Sum-rule bounds on the Van Vleck susceptibility of carbonyl sulfide

Carbonyl sulfide, OCS, is linear, in the order O–C–S along z. It has O–C = 1.16 Å and C–S = 1.57 Å. Ĥ is the Coulomb Hamiltonian of 10 electrons (20 more are frozen) in 10 orbitals: 2π⁴ 9σ² 3π⁴ of Hartree–Fock (RHF) in aug-cc-pVDZ, and the 5 virtual combinations spanning their coupled response to a magnetic field along x. Its rounded integrals define a finite-basis problem, not the continuum one. Energies are in Eh, with totals counted from E(RHF) = −510.299 Eh. The Fock levels are 2π −0.660 (61% on O), 9σ −0.637 (73% on S), 3π −0.421 (78% on S), v₁ 0.158 (62% on C), v₂ 0.292, v₃ 0.395, v₄ 0.865 and v₅ 1.069. Percentages are uncertified weights of orbitals on atoms and, below, of vectors in excitations i → a of the RHF determinant (only the largest are listed).

ψ is the lowest of 4936 ¹A₁ states (in C₂v). An excited state n, at ω above it, has strength s = |⟨n|L_x|ψ⟩|², with the electrons' angular momentum taken about the centre of nuclear charge. Bound ξ_xx = ½Σs/ω in atomic units, from the sums m_k = Σsωᵏ, which are expectation values in ψ, and a sharp floor under ω. Bounds are rounded outwards. Widths are taken from the printed bounds; other table entries, intermediate steps and diagnostics use unrounded values.

L_x takes ψ into 4836 excited ¹B₂ states, as 35% 2π → v₄, 25% 2π → v₅ and 11% 3π → v₂. The lowest (75% 3π → v₂) has ω ≥ Δ = 0.450. Both ψ and Δ come from an untimed diagonalization, and are then verified. The sums are m₀ = 29.9424, m₁ = 32.2443, m₂ = 38.2540 and m₃ = 48.1280. Putting every ω at Δ gives Unsöld's ξ_xx ≤ ½m₀/Δ = 14.971/0.450 ≈ 33.3. The mean is a₁ = m₁/m₀ = 1.0769, so by convexity ξ_xx ≥ 14.971/1.0769 ≈ 13.9. With the variance b₁² = m₂/m₀ − a₁² ≈ 0.1179, the worst case is a 2×2 matrix with elements a₁, b₁ and a* that has one level at Δ. That needs a* = 0.450 + 0.1179/(1.0769 − 0.450) ≈ 0.6381, so ξ_xx ≤ 14.971/(1.0769 − 0.1179/0.6381) ≈ 16.8. From m₃ the true element is a₂ ≈ 0.8867, and 14.971/(1.0769 − 0.1179/0.8867) ≈ 15.86 is a lower bound again. In general the sums through m_2k fix k Lanczos steps, and ξ_xx = ½m₀/(a₁ − b₁²/(a₂ − b₂²/…)). As the derivatives of 1/ω alternate in sign, this is too low when cut off after a_k (Gauss), and too high when closed by the a* that puts a pole at Δ (Radau):
k | a_k | b_k | a* | ξ_xx ≥ | ≤ | width/middle
1 | 1.077 | 0.3434 | 0.6381 | 13.9 | 16.8 | 19%
2 | 0.8867 | 0.2423 | 0.6862 | 15.86 | 16.11 | 1.6%
3 | 1.501 | 0.7541 | 1.148 | 15.965 | 16.021 | 0.35%
4 | 2.869 | 1.159 | 1.231 | 15.981 | 15.996 | 0.094%
5 | 2.158 | 0.9126 | 1.348 | 15.9876 | 15.9912 | 0.023%

The 5 steps take 120 ms. At k = 2, Gauss puts the rounded strengths 10.98 at 0.625 and 18.97 at 1.338, and Radau 3.82 at 0.450, 9.76 at 0.828 and 16.36 at 1.372. The uncertified spectrum's main lines are 7.05 at 0.597 (55% 3π → v₃), 3.91 at 1.214 (63% 3π → v₅) and 5.00 at 1.369 (44% 2π → v₅). Radau's pole at Δ gives 26% of its bound, but the real level only 3.3% of ξ_xx. The upper side has 47% of the unrounded slack.

For comparison, coupled Hartree–Fock with all electrons and all of aug-cc-pVDZ gives ξ_xx = 24.1 (uncertified).